Moment hierarchy for the spin-5/2 Heisenberg model on the J₁–J₂ honeycomb lattice, J = (1, −0.5)

Spins 5/2 sit on the infinite J₁–J₂ honeycomb lattice. Its 2D cell has two sites (A1, A2), and A2(−1,0) is A2 shifted by (−1,0) cells. Each cell's nine bonds form two symmetry classes:
class 1, J₁ = 1: A1–A2, A1–A2(−1,0), A1–A2(0,−1) (first neighbours, making a connected net)
class 2, J₂ = −0.5: A1–A1(1,0), A1–A1(0,1), A1–A1(1,−1), A2–A2(1,0), A2–A2(0,1), A2–A2(1,−1) (second neighbours, making separate nets)
H = Σ J Sᵢ·Sⱼ counts each bond once, with ħ = 1. Bound the ground-state energy per site, e.

Bounds and proved ranges are rounded outwards (lower ends down, upper ends up), and a tiny safety margin can shift even round values. Gaps and percentages come from the printed numbers.

Let c₁, c₂ be the means of ⟨S·S⟩ over each class. Then e = 1.5 c₁ − 1.5 c₂. Adding angular momenta shows −c₂ ≥ −25/4 on a bond and 3c₁ ≥ −85/4 on a three-arm star (A1, A2, A2(−1,0), A2(0,−1)). Multiplying by 1.5 and 0.5 and summing gives e ≥ −20.0000.

Any state bounds e from above. These repeat a unit along the given cell vectors, perhaps with commuting or disjoint gates on top, so that interval arithmetic can evaluate them on the infinite lattice.
optimized unit | repeated by | e ≤
two unentangled spins | (1,0) (0,1) | −18.75 + 10⁻⁶
two spins with 9 commuting gates exp(−iθSᶻSᶻ), one a bond, in local axes | (1,0) (0,1) | −19.1351
one 6-site cluster | (1,1) (1,−2) | −18.9955
one 6-site cluster joined by three 2-site gates | (1,1) (1,−2) | −19.1639

The matrix ⟨P†Q⟩ over any list of operators is positive semidefinite in every state. A ground state averaged over symmetries keeps its energy, so entries can be equated under translations and 12 point operations, and many vanish or coincide by spin symmetries and time reversal. Optimizing over the remaining entries, or moments, is a semidefinite program, whose dual certificate is verified in interval arithmetic. The list is centred on A1, with 1 included, and reach is the sum of an operator's sites' distances from the centre, in bonds. For example, with A1, A2, A1(1,0) as sites 0 to 2, the matrix's real part, summed over components, includes
P \ Q | S₀ | S₁ | S₂ | iS₀×S₁ | iS₀×S₂
S₀ | 35/4 | c₁ | c₂ | −c₁ | −c₂
S₁ | c₁ | 35/4 | c₁ | c₁ | 0
S₂ | c₂ | c₁ | 35/4 | 0 | c₂
iS₀×S₁ | −c₁ | c₁ | 0 | 1225/16 − c₁ − ⟨(S₀·S₁)²⟩ | (35/4)c₁ − Re⟨(S₀·S₁)(S₀·S₂)⟩
iS₀×S₂ | −c₂ | 0 | c₂ | (35/4)c₁ − Re⟨(S₀·S₁)(S₀·S₂)⟩ | 1225/16 − c₂ − ⟨(S₀·S₂)²⟩

rung | operators added (how many) | moments | e ≥ | relative gap to −19.1639 | uncertified c₁, c₂ | seconds
1 | Sᵢ to reach 1 (10) | 6 | −26.2501 | 37% | −8.75, 8.75 | <0.1
2 | Sᵢ to reach 3 (64) | 36 | −26.2501 | 37% | −8.75, 8.75 | <0.1
3 | Sᵢ·Sⱼ on bonds to reach 3 (66) | 139 | −26.2501 | 37% | −8.75, 8.75 | <0.1
4 | Sᵢ×Sⱼ on bonds to reach 3 (66) | 311 | −19.3048 | 0.74% | −6.73, 6.14 | 0.3
5 | rank-2 SᵢSⱼ on bonds to reach 3 (66) | 311 | −19.3048 | 0.74% | −6.73, 6.14 | 0.4
6 | products of spins two steps apart to reach 2 (126) | 833 | −19.2705 | 0.56% | −6.70, 6.14 | 2
7 | three-spin products to reach 2 (144) | 1370 | −19.2624 | 0.51% | −6.70, 6.14 | 4
8 | Sᵢ to reach 6 (235); Sᵢ·Sⱼ on bonds to reach 8 (420); Sᵢ×Sⱼ on bonds to reach 4 (102); rank-2 SᵢSⱼ on bonds to reach 6 (234) | 6426 | −19.2403 | 0.40% | −6.69, 6.14 | 170
Rank 2 is the symmetric traceless part of the tensor product, and pairs two steps apart get all three products. Three-spin products live on connected triples, as Sᵢ(Sⱼ·Sₖ) and Sᵢ·(Sⱼ×Sₖ). The levels of a bond require −c₂ ≥ −6.25, but rungs 1, 2 and 3 have −8.75, −8.75 and −8.75. Rung 4 has −6.14.

Starting from rung 7's −19.2624, each group of operators is either dropped or extended by one shell, and the extensions' gains were used to choose rung 8:
operators | e ≥ if dropped | next reach (how many) | moments | e ≥ if extended
Sᵢ | −19.3327 | 4 (109) | 1997 | −19.2512
Sᵢ·Sⱼ on bonds | −19.2653 | 4 (102) | 1522 | −19.2622
Sᵢ×Sⱼ on bonds | −19.2968 | 4 (102) | 1669 | −19.2617
rank-2 SᵢSⱼ on bonds | −19.2624 | 4 (102) | 1821 | −19.2624
products of spins two steps apart | −19.2722 | 3 (342) | 2344 | −19.2606
three-spin products | −19.2705 | not run | – | –
Dropping Sᵢ costs most, 0.0703 or 71% of that rung's gap. Of the extensions that were run, that of Sᵢ gains most, 0.0112 or 11% of that rung's gap. Adding Sᵢ×Sⱼ on bonds gained 6.9453 at first, but only 0.0344 of that is lost by dropping them now.

Rung 8 raises the −20.0000 worked out above to −19.2403, with a separate certificate that isn't printed. So −19.2403 ≤ e ≤ −19.1639, which is 0.4139 to 0.4903 below the unentangled state's −18.75. Quantum Monte Carlo on 968 sites at temperature 1/20 gives an uncertified −19.2090 ± 0.0046. Minimizing and maximizing a mean under rung 7 and e ≤ −19.1639 bounds it too.
symmetry-averaged mean | rung 8, uncertified | best trial state | proved range
c₁ | −6.689 | −6.648 | −6.783 to −6.549
c₂ | 6.138 | 6.128 | 5.993 to 6.227
S·S on A1–A2(1,−1) (2 steps) | −6.190 | not run | −6.431 to −5.913
S·S on A1–A2(1,0) (2 steps) | −6.120 | not run | −6.340 to −5.849
S·S on A1–A2(2,−1) (3 steps) | −6.035 | not run | −6.324 to −5.671
S·S on A1–A2(1,1) (3 steps) | −6.022 | not run | −6.388 to −5.582
S·S on A1–A2(−2,−2) (4 steps) | −5.996 | not run | not run

At other values of J₂, rung 7 and a state with commuting gates, its repeating unit and angles chosen afresh for each row, give these bounds, beside the rung's uncertified means:
J₂ | e ≥ | e ≤ | relative gap | c₁ | c₂ | S·S on A1–A2(1,−1)
−1.1 | −30.3885 | −30.2586 | 0.43% | −6.61 | 6.21 | −6.30
−0.9 | −26.6688 | −26.5405 | 0.48% | −6.63 | 6.19 | −6.28
−0.7 | −22.9583 | −22.8312 | 0.56% | −6.66 | 6.17 | −6.25
−0.3 | −15.5918 | −15.4595 | 0.86% | −6.74 | 6.09 | −6.12
−0.1 | −11.9737 | −11.8189 | 1.3% | −6.79 | 5.95 | −5.92
0.3 | −6.6077 | −6.0544 | 9.1% | −4.43 | 0.05 | 1.36